Bazley against Temple for masses 3/2, 1 and 50 and charges −1, −1 and 20

In the 3D continuum (ħ = 1), three particles with masses 3/2, 1 and 50 and charges −1, −1 and 20 have
H = p₁²/3 + p₂²/2 + p₃²/100 + 1/r₁₂ − 20/r₁₃ − 20/r₂₃.
E is the bottom of the spectrum at zero total momentum.

Final and intermediate bounds are rounded outwards (lower ones down, upper ones up), with the masses around a fixed centre rounded up. Gaps come from the printed bounds.

1. Bazley's projection. Since p₃² = (p₁ + p₂)² = p₁²/3 − p₂²/2 + (3/2)((2/3)p₁ + p₂)², the kinetic energy is at least that of masses 1.49 and 1.02 around a fixed centre. Without 1/r₁₂ the ground state is exp(−29.8r₁₃ − 20.4r₂₃), at −298 − 204 = −502, and the next level is 153 higher. That alone gives E ≥ −502. The bare ground state has ⟨r₁₂⟩ = 3/59.6 + 3/40.8 − (3·29.8² + 7·29.8·20.4 + 3·20.4²)/(2·50.2³) ≤ 0.09159, so by Cauchy–Schwarz 1/r₁₂ is at least 1/0.09159 times its projector. That lifts this one state and leaves the next level where it is.
E ≥ −502 + min(1/0.09159, 153) ≥ −491.09. It also shows that H's second level is at least −349.

2. Unscreened exponents. For ψ = exp(−29.1r₁₃ − 19.6r₂₃),
Hψ/ψ = −486.6597 − 0.018/r₁₃ − 0.008/r₂₃ + 1/r₁₂ − 11.4072·cos θ, with θ the angle at 3.
1/r₁₃ has mean and standard deviation 29.1, and 1/r₂₃ has 19.6; cos θ has mean 0 and variance 1/3. These are independent. Particle 2's cloud has the potential 1/r − (19.6 + 1/r)e^(−39.2r), and ⟨1/r₁₂²⟩ = ∫k dk/((1 + k²/3387.24)(1 + k²/1536.64))².
⟨1/r₁₂⟩ = 29.1·19.6·(29.1² + 3·29.1·19.6 + 19.6²)/48.7³ ≈ 14.5282
⟨1/r₁₂²⟩ = 2·570.36²·1230.97/462.65² − 8·570.36⁴·ln(29.1/19.6)/462.65³ ≈ 362.972, so Var(1/r₁₂) ≈ 151.90
⟨1/(r₁₂r₁₃)⟩ = 29.1²·19.6·68.3/48.7² ≈ 477.975, so their covariance is about 55.204
⟨1/(r₁₂r₂₃)⟩ = 19.6²·29.1·77.8/48.7² ≈ 366.713, so their covariance is about 81.960
⟨cos θ/r₁₂⟩ = 570.36²/48.7³ ≈ 2.8165
H's mean is −486.6597 − 0.018·29.1 − 0.008·19.6 + 14.5282, between −472.82 and −472.81, so E ≤ −472.81. Its variance, about (0.018·29.1)² + (0.008·19.6)² + 11.4072²/3 + 151.90 − 0.036·55.204 − 0.016·81.960 − 22.8144·2.8165, is at most 128.1.
Temple's inequality, mean − variance/(second level − mean), gives E ≥ −472.82 − 128.1/(472.81 − 349) ≥ −473.86.

3. Screened exponents. For ψ = exp(−29r₁₃ − 19r₂₃),
Hψ/ψ = −35464/75 − 13/(150r₁₃) − 0.62/r₂₃ + 1/r₁₂ − 11.02·cos θ.
1/r₁₃ has mean and standard deviation 29, and 1/r₂₃ has 19.
⟨1/r₁₂⟩ = 29·19·(29² + 3·29·19 + 19²)/48³ ≈ 14.224401
⟨1/r₁₂²⟩ = 2·551²·1202/480² − 8·551⁴·ln(29/19)/480³ ≈ 348.32059, so Var(1/r₁₂) ≈ 145.99
⟨1/(r₁₂r₁₃)⟩ = 29²·19·67/48² ≈ 464.66710, so their covariance is about 52.159
⟨1/(r₁₂r₂₃)⟩ = 19²·29·77/48² ≈ 349.87543, so their covariance is about 79.612
⟨cos θ/r₁₂⟩ = 551²/48³ ≈ 2.7452
H's mean is −35464/75 − (13/150)·29 − 0.62·19 + 14.224401, between −472.93 and −472.92, so E ≤ −472.92. Its variance, about ((13/150)·29)² + (0.62·19)² + 11.02²/3 + 145.99 − (13/75)·52.159 − 1.24·79.612 − 22.04·2.7452, is at most 163.3.
Temple's inequality gives E ≥ −472.93 − 163.3/(472.92 − 349) ≥ −474.25.

4. Retuned exponents, aimed at Temple's bound. For ψ = exp(−29r₁₃ − 19.4r₂₃),
Hψ/ψ = −901288/1875 − 13/(150r₁₃) − 0.212/r₂₃ + 1/r₁₂ − 11.252·cos θ.
1/r₁₃ has mean and standard deviation 29, and 1/r₂₃ has 19.4.
⟨1/r₁₂⟩ = 29·19.4·(29² + 3·29·19.4 + 19.4²)/48.4³ ≈ 14.41563
⟨1/r₁₂²⟩ = 2·562.6²·1217.36/464.64² − 8·562.6⁴·ln(29/19.4)/464.64³ ≈ 357.4598, so Var(1/r₁₂) ≈ 149.65
⟨1/(r₁₂r₁₃)⟩ = 29²·19.4·67.8/48.4² ≈ 472.2116, so their covariance is about 54.158
⟨1/(r₁₂r₂₃)⟩ = 19.4²·29·77.4/48.4² ≈ 360.6216, so their covariance is about 80.958
⟨cos θ/r₁₂⟩ = 562.6²/48.4³ ≈ 2.7917
H's mean is −901288/1875 − (13/150)·29 − 0.212·19.4 + 14.41563, between −472.90 and −472.89, so E ≤ −472.89. Its variance, about ((13/150)·29)² + (0.212·19.4)² + 11.252²/3 + 149.65 − (13/75)·54.158 − 0.424·80.958 − 22.504·2.7917, is at most 108.6.
Temple's inequality gives E ≥ −472.90 − 108.6/(472.89 − 349) ≥ −473.78.

Result: −473.78 ≤ E ≤ −472.92. Relative to the trial state's total binding, 472.92, the gaps are 6.1% (no repulsion), 3.8% (Bazley), 0.20% (Temple, unscreened exponents), 0.28% (Temple, screened exponents) and 0.18% (Temple, retuned exponents). A large basis gives −472.99 (uncertified), 0.79 above the lower bound and 0.07 below the upper. By Eckart's inequality, the ground state's weight in exp(−29r₁₃ − 19r₂₃) is at least (472.92 − 349)/(473.78 − 349) ≥ 0.9931.

Second case. Three particles with masses 3/2, 1 and 50 and charges −1/2, −1 and 20 have
H = p₁²/3 + p₂²/2 + p₃²/100 + 1/(2r₁₂) − 10/r₁₃ − 20/r₂₃.

1. Bazley's projection. Since p₃² = (p₁ + p₂)² = −p₁²/2 + p₂²/3 + (2/3)((3/2)p₁ + p₂)², the kinetic energy is at least that of masses 1.53 and 0.994 around a fixed centre. Without 1/(2r₁₂) the ground state is exp(−15.3r₁₃ − 19.88r₂₃), at −153/2 − 198.8 = −275.3, and the next level is 459/8 higher. That alone gives E ≥ −275.3. The bare ground state has ⟨r₁₂⟩ = 3/30.6 + 3/39.76 − (3·15.3² + 7·15.3·19.88 + 3·19.88²)/(2·35.18³) ≤ 0.1274, so by Cauchy–Schwarz 1/(2r₁₂) is at least (1/2)/0.1274 times its projector.
E ≥ −275.3 + min((1/2)/0.1274, 459/8) ≥ −271.376. It also shows that H's second level is at least −217.925.

2. Unscreened exponents. For ψ = exp(−14.6r₁₃ − 19.6r₂₃),
Hψ/ψ = −2018299/7500 + 19/(750r₁₃) − 0.008/r₂₃ + 1/(2r₁₂) − 5.7232·cos θ, with θ the angle at 3.
1/r₁₃ has mean and standard deviation 14.6, and 1/r₂₃ has 19.6; cos θ has mean 0 and variance 1/3. These are independent. Particle 2's cloud has the potential 1/r − (19.6 + 1/r)e^(−39.2r), and ⟨1/r₁₂²⟩ = ∫k dk/((1 + k²/852.64)(1 + k²/1536.64))².
⟨1/r₁₂⟩ = 14.6·19.6·(14.6² + 3·14.6·19.6 + 19.6²)/34.2³ ≈ 10.414354
⟨1/r₁₂²⟩ = 2·286.16²·597.32/171² − 8·286.16⁴·ln(19.6/14.6)/171³ ≈ 185.89518, so Var(1/r₁₂) ≈ 77.436
⟨1/(r₁₂r₁₃)⟩ = 14.6²·19.6·53.8/34.2² ≈ 192.17277, so their covariance is about 40.123
⟨1/(r₁₂r₂₃)⟩ = 19.6²·14.6·48.8/34.2² ≈ 234.00903, so their covariance is about 29.888
⟨cos θ/r₁₂⟩ = 286.16²/34.2³ ≈ 2.0471
H's mean is −2018299/7500 + (19/750)·14.6 − 0.008·19.6 + (1/2)·10.414354, between −263.687 and −263.686, so E ≤ −263.686. Its variance, about ((19/750)·14.6)² + (0.008·19.6)² + 5.7232²/3 + (1/4)·77.436 + (19/750)·40.123 − 0.008·29.888 − 5.7232·2.0471, is at most 19.51.
Temple's inequality, mean − variance/(second level − mean), gives E ≥ −263.687 − 19.51/(263.686 − 217.925) ≥ −264.114.

3. Screened exponents. For ψ = exp(−14.2r₁₃ − 19.5r₂₃),
Hψ/ψ = −7894717/30000 − 187/(750r₁₃) − 0.11/r₂₃ + 1/(2r₁₂) − 5.538·cos θ.
1/r₁₃ has mean and standard deviation 14.2, and 1/r₂₃ has 19.5.
⟨1/r₁₂⟩ = 14.2·19.5·(14.2² + 3·14.2·19.5 + 19.5²)/33.7³ ≈ 10.21996
⟨1/r₁₂²⟩ = 2·276.9²·581.89/178.61² − 8·276.9⁴·ln(19.5/14.2)/178.61³ ≈ 179.1404, so Var(1/r₁₂) ≈ 74.693
⟨1/(r₁₂r₁₃)⟩ = 14.2²·19.5·53.2/33.7² ≈ 184.1888, so their covariance is about 39.065
⟨1/(r₁₂r₂₃)⟩ = 19.5²·14.2·47.9/33.7² ≈ 227.7368, so their covariance is about 28.448
⟨cos θ/r₁₂⟩ = 276.9²/33.7³ ≈ 2.0033
H's mean is −7894717/30000 − (187/750)·14.2 − 0.11·19.5 + (1/2)·10.21996, between −263.733 and −263.732, so E ≤ −263.732. Its variance, about ((187/750)·14.2)² + (0.11·19.5)² + 5.538²/3 + (1/4)·74.693 − (187/750)·39.065 − 0.11·28.448 − 5.538·2.0033, is at most 22.07.
Temple's inequality gives E ≥ −263.733 − 22.07/(263.732 − 217.925) ≥ −264.215.

4. Retuned exponents, aimed at Temple's bound. For ψ = exp(−14.4r₁₃ − 19.6r₂₃),
Hψ/ψ = −267.1152 − 0.112/r₁₃ − 0.008/r₂₃ + 1/(2r₁₂) − 5.6448·cos θ.
1/r₁₃ has mean and standard deviation 14.4, and 1/r₂₃ has 19.6.
⟨1/r₁₂⟩ = 14.4·19.6·(14.4² + 3·14.4·19.6 + 19.6²)/34³ ≈ 10.32793
⟨1/r₁₂²⟩ = 2·282.24²·591.52/176.8² − 8·282.24⁴·ln(19.6/14.4)/176.8³ ≈ 182.8962, so Var(1/r₁₂) ≈ 76.230
⟨1/(r₁₂r₁₃)⟩ = 14.4²·19.6·53.6/34² ≈ 188.4465, so their covariance is about 39.724
⟨1/(r₁₂r₂₃)⟩ = 19.6²·14.4·48.4/34² ≈ 231.6126, so their covariance is about 29.185
⟨cos θ/r₁₂⟩ = 282.24²/34³ ≈ 2.0268
H's mean is −267.1152 − 0.112·14.4 − 0.008·19.6 + (1/2)·10.32793, between −263.721 and −263.720, so E ≤ −263.720. Its variance, about (0.112·14.4)² + (0.008·19.6)² + 5.6448²/3 + (1/4)·76.230 − 0.112·39.724 − 0.008·29.185 − 5.6448·2.0268, is at most 16.19.
Temple's inequality gives E ≥ −263.721 − 16.19/(263.720 − 217.925) ≥ −264.075.

Result: −264.075 ≤ E ≤ −263.732. Relative to the trial state's total binding, 263.732, the gaps are 4.4% (no repulsion), 2.9% (Bazley), 0.14% (Temple, unscreened exponents), 0.18% (Temple, screened exponents) and 0.13% (Temple, retuned exponents). A large basis gives −263.751 (uncertified). By Eckart's inequality, the ground state's weight in exp(−14.2r₁₃ − 19.5r₂₃) is at least (263.732 − 217.925)/(264.075 − 217.925) ≥ 0.9925.